How much do the electrons of Xe¹³⁺ repel?

Xe¹³⁺ (niobium-like xenon) has 41 electrons and a fixed nucleus, with H = Σᵢ(−½∇ᵢ² − 54/rᵢ) + W (continuum, nonrelativistic, atomic units), where W sums 1/rᵢⱼ over 820 pairs. Bound ⟨W⟩ and ⟨Σ1/rᵢ⟩ in an exact ground state, of energy E.

Bounds are rounded outwards (lower ones down, upper ones up). The gap and percentages come from the printed numbers.

The Hartree–Fock determinant [Kr] 4d⁵ ⁶S gives E ≤ −7174. So for any number t, a lower bound L on H + tW gives, in the ground state, t⟨W⟩ ≥ L − E ≥ L + 7174. Smearing the 41 electrons to Gaussians of width s lowers their repulsion, and their difference from a screening charge (charges q shaped like exp(−r²/a²)) has a positive Coulomb energy. Dropping that square gives Onsager's inequality W ≥ Σᵢu(rᵢ) − D, with u(r) = maxₛ[Σq erf(r/√(a² + s²))/r − 1/(√(2π)s)] and D = ΣΣqq′/√(π(a² + a′²)). That leaves independent electrons, whose lowest levels we add up. At t = 0, (q, a) = (1.8, 0.028), (6, 0.081), (16.7, 0.22), (16.5, 0.61) gives D ≤ 2400.58 (the unrounded sum of self-energies near 46.2, 177, 506, 178 and cross terms near 142, 153, 54.9, 482, 182, 479). At a few radii, with one term for each Gaussian and the smeared electron's self-energy last, adding the terms as rounded:

r | best s | u(r) | screened charge 54 − ru
0.02 | 0.020 | 53 + 80 + 85 + 30 − 20 = 228 | 49.4
0.05 | 0.029 | 33.1 + 70.7 + 83.5 + 30.4 − 13.8 = 203.9 | 43.8
0.1 | 0.045 | 17.9 + 52.4 + 78.7 + 30.2 − 8.9 = 170.3 | 37.0
0.2 | 0.074 | 9.0 + 29.7 + 64.9 + 29.3 − 5.4 = 127.5 | 28.5
0.5 | 0.17 | 3.60 + 12.00 + 33.03 + 24.28 − 2.35 = 70.56 | 18.7
1 | 0.36 | 1.80 + 6.00 + 16.69 + 15.74 − 1.11 = 39.12 | 14.9
2 | 0.85 | 0.90 + 3.00 + 8.34 + 8.19 − 0.47 = 19.96 | 14.1

Lower bounds on the filled levels of −½∇² − 54/r + u are 1s² −1236.55, 2s² −199.20, 2p⁶ −189.14, 3s² −49.81, 3p⁶ −45.39, 3d¹⁰ −36.95, 4s² −16.86, 4p⁶ −15.17, 4d⁵ −12.15, so E ≥ −4933.29 − 2400.58 ≥ −7334. That gap, 160 or 2.2% of the upper bound's size, gets divided by t, so t can't be small, while a large t distorts the atom.

The ground state's kinetic energy is |E| (virial theorem), so rescaling it gives the sharper 2|E| − t⟨W⟩ ≤ 2√(|E||L|). As |E| − √(|E||L|) grows with |E| here, 7174 may stand for |E|. The table shows both versions.

t | L | ⟨W⟩, plain | ⟨W⟩, rescaled
−1 | −9933 | ≤ 2759 | ≤ 2536
−0.95 | −9784 | ≤ 2748 | ≤ 2535
−0.7 | −9066 | ≤ 2703 | ≤ 2545
−0.5 | −8528 | ≤ 2708 | ≤ 2592
−0.3 | −8024 | ≤ 2834 | ≤ 2755
−0.15 | −7669 | ≤ 3300 | ≤ 3245
0.1 | −7123 | ≥ 510 | ≥ 510
0.2 | −6921 | ≥ 1265 | ≥ 1276
0.3 | −6730 | ≥ 1480 | ≥ 1503
0.5 | −6390 | ≥ 1568 | ≥ 1613
0.7 | −6103 | ≥ 1530 | ≥ 1591
1 | −5775 | ≥ 1399 | ≥ 1474

At t = −0.95, with u and D multiplied by 0.05, (q, a) = (1.9, 0.028), (6.1, 0.078), (16.7, 0.17), (16.5, 0.39) gives 0.05D ≤ 163.09 (the unrounded sum of self-energies near 2.57, 9.52, 32.7, 13.9 and cross terms near 7.89, 10.4, 4.52, 30.7, 14.3, 36.5) and, per electron, the lower bounds 1s² −1444.55, 2s² −354.38, 2p⁶ −353.72, 3s² −155.10, 3p⁶ −154.75, 3d¹⁰ −154.11, 4s² −86.44, 4p⁶ −86.26, 4d⁵ −85.93, so H + tW ≥ −9620.07 − 163.09 ≥ −9784. Hence ⟨W⟩ ≤ 2(7174 − √(7174 × 9784))/(−0.95) ≤ 2535.

At t = 0.5, with u and D multiplied by 1.5, (q, a) = (2, 0.03), (7, 0.093), (18, 0.3), (10, 1.1) gives 1.5D ≤ 2624.66 (the unrounded sum of self-energies near 79.8, 315, 646, 54.4 and cross terms near 242, 202, 30.8, 679, 107, 267) and, per electron, the lower bounds 1s² −1172.84, 2s² −155.89, 2p⁶ −142.74, 3s² −23.00, 3p⁶ −18.04, 3d¹⁰ −8.79, 4s² −1.97, 4p⁶ −0.77, 5 at the edge of the continuum −0.01, so H + tW ≥ −3764.65 − 2624.66 ≥ −6390. Hence ⟨W⟩ ≥ 2(7174 − √(7174 × 6390))/0.5 ≥ 1613.

So 1613 ≤ ⟨W⟩ ≤ 2535, around the determinant's 2269. The width is 41% of that value and 5.8 times the energy gap, and rescaling removed 19% of the plain interval. The virial theorem also gives 54⟨Σ1/rᵢ⟩ = ⟨W⟩ + 2|E|, so ⟨Σ1/rᵢ⟩ is between (1613 + 14348)/54 ≥ 295 and (2535 + 14668)/54 ≤ 319. The determinant has 2 × 53.5 + 2 × 12.3 + 6 × 12.3 + 2 × 4.5 + 6 × 4.4 + 10 × 4.3 + 2 × 1.9 + 6 × 1.8 + 5 × 1.7 ≈ 307, subshell by subshell. The ratio of repulsion to nuclear attraction, ⟨W⟩/(⟨W⟩ + 2|E|), lies between 0.099 and 0.151.